¹⁰⁷I in the d5/2–g7/2 shell model with pairing and quadrupole forces

¹⁰⁷I is modelled as three protons and four neutrons outside an inert ¹⁰⁰Sn core, in the finite basis of the orbits 1d5/2 and 0g7/2 at ε = 0 and 0.2 MeV. They interact only through isovector pairing of time-reversed states, with G = 0.2 MeV (so that a J = 0 pair in one orbit gains (j + ½)G), and the force −0.02 MeV·(r₁r₂/b²)² P₂(cos θ₁₂) between distinct nucleons, for oscillator orbitals of length b. Bound the ground-state energy E, the lowest of 28,899 levels.

Bounds are rounded outwards (lower ones down, upper ones up). Gaps come from the printed numbers.

Diagonal elements of the interaction V, in MeV:
d5/2–d5/2, J = 0…5: −0.74, −0.09, −0.01, 0.06, 0.07, −0.05
d5/2–g7/2, J = 1…6: −0.12, −0.05, 0.01, 0.08, 0.06, −0.06 (T = 0) and −0.12, −0.06, 0.02, 0.06, 0.06, −0.05 (T = 1)
g7/2–g7/2, J = 0…7: −0.94, −0.12, −0.07, −0.01, 0.05, 0.08, 0.05, −0.07
Between J = 0 pairs in d5/2, g7/2, V ≈ [−0.74, −0.70; −0.70, −0.94].

Average over all determinants of protons (d5/2)³, neutrons (d5/2)⁴. Pair counts times means of the unrounded V, isospin 0 then 1, are 7·(−0.0198) + 14·(−0.0123) for d5/2–d5/2. With Σε = 0, this centroid gives E ≤ −0.31.

H is the sum over 21 pairs of V + (ε₁ + ε₂)/6, whose lowest eigenvalues, with their (J, T), are at least −1.516 (0, 1), −0.123 (1, 0), −0.100 (0, 1) and −0.089 (1, 1). So E ≥ 21·(−1.516) ≥ −31.84. By Sasaki's bound one pair state holds at most (7 − 1)/2 = 3 pairs, so filling the multiplets gives E ≥ 9·(−1.516) + 9·(−0.123) + 3·(−0.100) ≥ −15.06.

Minimizing ⟨H⟩ over two-body density matrices that obey necessary conditions gives a lower bound. Coupled to good angular momentum, the matrix has 43 entries, with ⟨T²⟩ ≥ 3/4. D, Q and G require ⟨O†O⟩ ≥ 0 for O = aa, a†a† and a†a, and T1 and T2 require ⟨O†O + OO†⟩ ≥ 0 for a†a†a† and a†a†a, in blocks labelled by the rank and isospin of O. Where a row's optimum clearly violates a block not yet imposed, one is named.
conditions | blocks, largest size | E ≥ | gap | violated eigenvalue | time
D | 14, 3 | −31.84 | 833% | G(1, 0): −1.3 | 10 ms
DQ | 28, 3 | −31.84 | 833% | G(1, 0): −1.3 | 30 ms
DG | 30, 4 | −5.56 | 55% | T2(3/2, 1/2): −0.078 | 30 ms
DQG | 44, 4 | −5.56 | 55% | T2(3/2, 1/2): −0.078 | 40 ms
+T1 | 63, 17 | −5.56 | 55% | T2(3/2, 1/2): −0.078 | 0.1 s
+T2 | 84, 49 | −4.65 | 28% | – | 0.6 s
From above, Hartree–Fock (0.1 s) gives −1.57 and diagonalization (28,899 states, 0.8 s) gives −3.69. So −4.65 ≤ E ≤ −3.69 MeV, with the lower bound from the +T2 row, whose own certificate isn't printed. Gaps to that upper bound are shares of 3.38 MeV, the trial state's gain below the centroid.

In the trial state, the DQG certificate's squares make up its gap of 1.87 MeV (D 51%, G 49%). Of its 16 G blocks, these matter most. Listed, from unrounded values, are the lowest eigenvalue at the DQ optimum, the MeV lost if the block is dropped, its squares' value in the trial state, and the main transitions in its leading square.
block | eigenvalue | loss | value | transitions
(3, 0) | −1.32 | 0.70 | 0.12 | 83% g7/2→g7/2, 17% d5/2→d5/2
(5, 0) | −1.32 | 0.57 | 0.34 | 91% d5/2→d5/2, 5% g7/2→d5/2
(1, 0) | −1.32 | 0.53 | 0.17 | 39% g7/2→d5/2, 27% g7/2→g7/2, 26% d5/2→g7/2
(6, 0) | −1.26 | 0.30 | 0.15 | 61% g7/2→d5/2, 39% d5/2→g7/2
(7, 0) | −1.20 | 0.23 | 0.02 | 100% g7/2→g7/2
(2, 0) | −1.26 | 0.083 | 0.06 | 59% g7/2→d5/2, 41% d5/2→g7/2
(4, 0) | −1.26 | 0.044 | 0.01 | 56% g7/2→d5/2, 44% d5/2→g7/2
(1, 1) | −0.26 | 0.020 | 0.03 | 51% g7/2→g7/2, 41% d5/2→d5/2, 7% g7/2→d5/2

The orbits' occupations (uncertified), and the number of pairs in the fullest J = 0 isotriplet, with I the total spin:
optimum | d5/2 | g7/2 | pairs | ⟨I²⟩
DQ | 3.16 | 3.84 | 21.00 | −440.8
DQG | 3.46 | 3.54 | 3.32 | 0.0
+T1 | 3.46 | 3.54 | 3.32 | 0.0
+T2 | 3.75 | 3.25 | 3.09 | 0.9
Hartree–Fock | 3.82 | 3.18 | 0.91 | 33.1
diagonalization | 3.91 | 3.09 | 2.68 | 8.8

Neighbouring nuclei, with the same H, have these two lower bounds and upper bound:
nucleus | DQG | +T2, proton number fixed exactly | E ≤
¹⁰⁵I | −3.94 | −3.56 | −2.67
¹⁰⁶I | −4.85 | −4.21 | −3.84
¹⁰⁷I | −5.56 | −4.59 | −3.69
¹⁰⁸I | −6.09 | −4.83 | −4.19
¹⁰⁹I | −6.52 | −4.93 | −4.03
For ¹⁰⁷I itself, fixing the proton number sharpens the result to E ≥ −4.59 MeV. Removing a neutron from ¹⁰⁷I changes E by −0.52 to 0.75 MeV. E(¹⁰⁶I) + E(¹⁰⁸I) − 2E(¹⁰⁷I) is between −1.66 and 1.15, which leaves its sign open.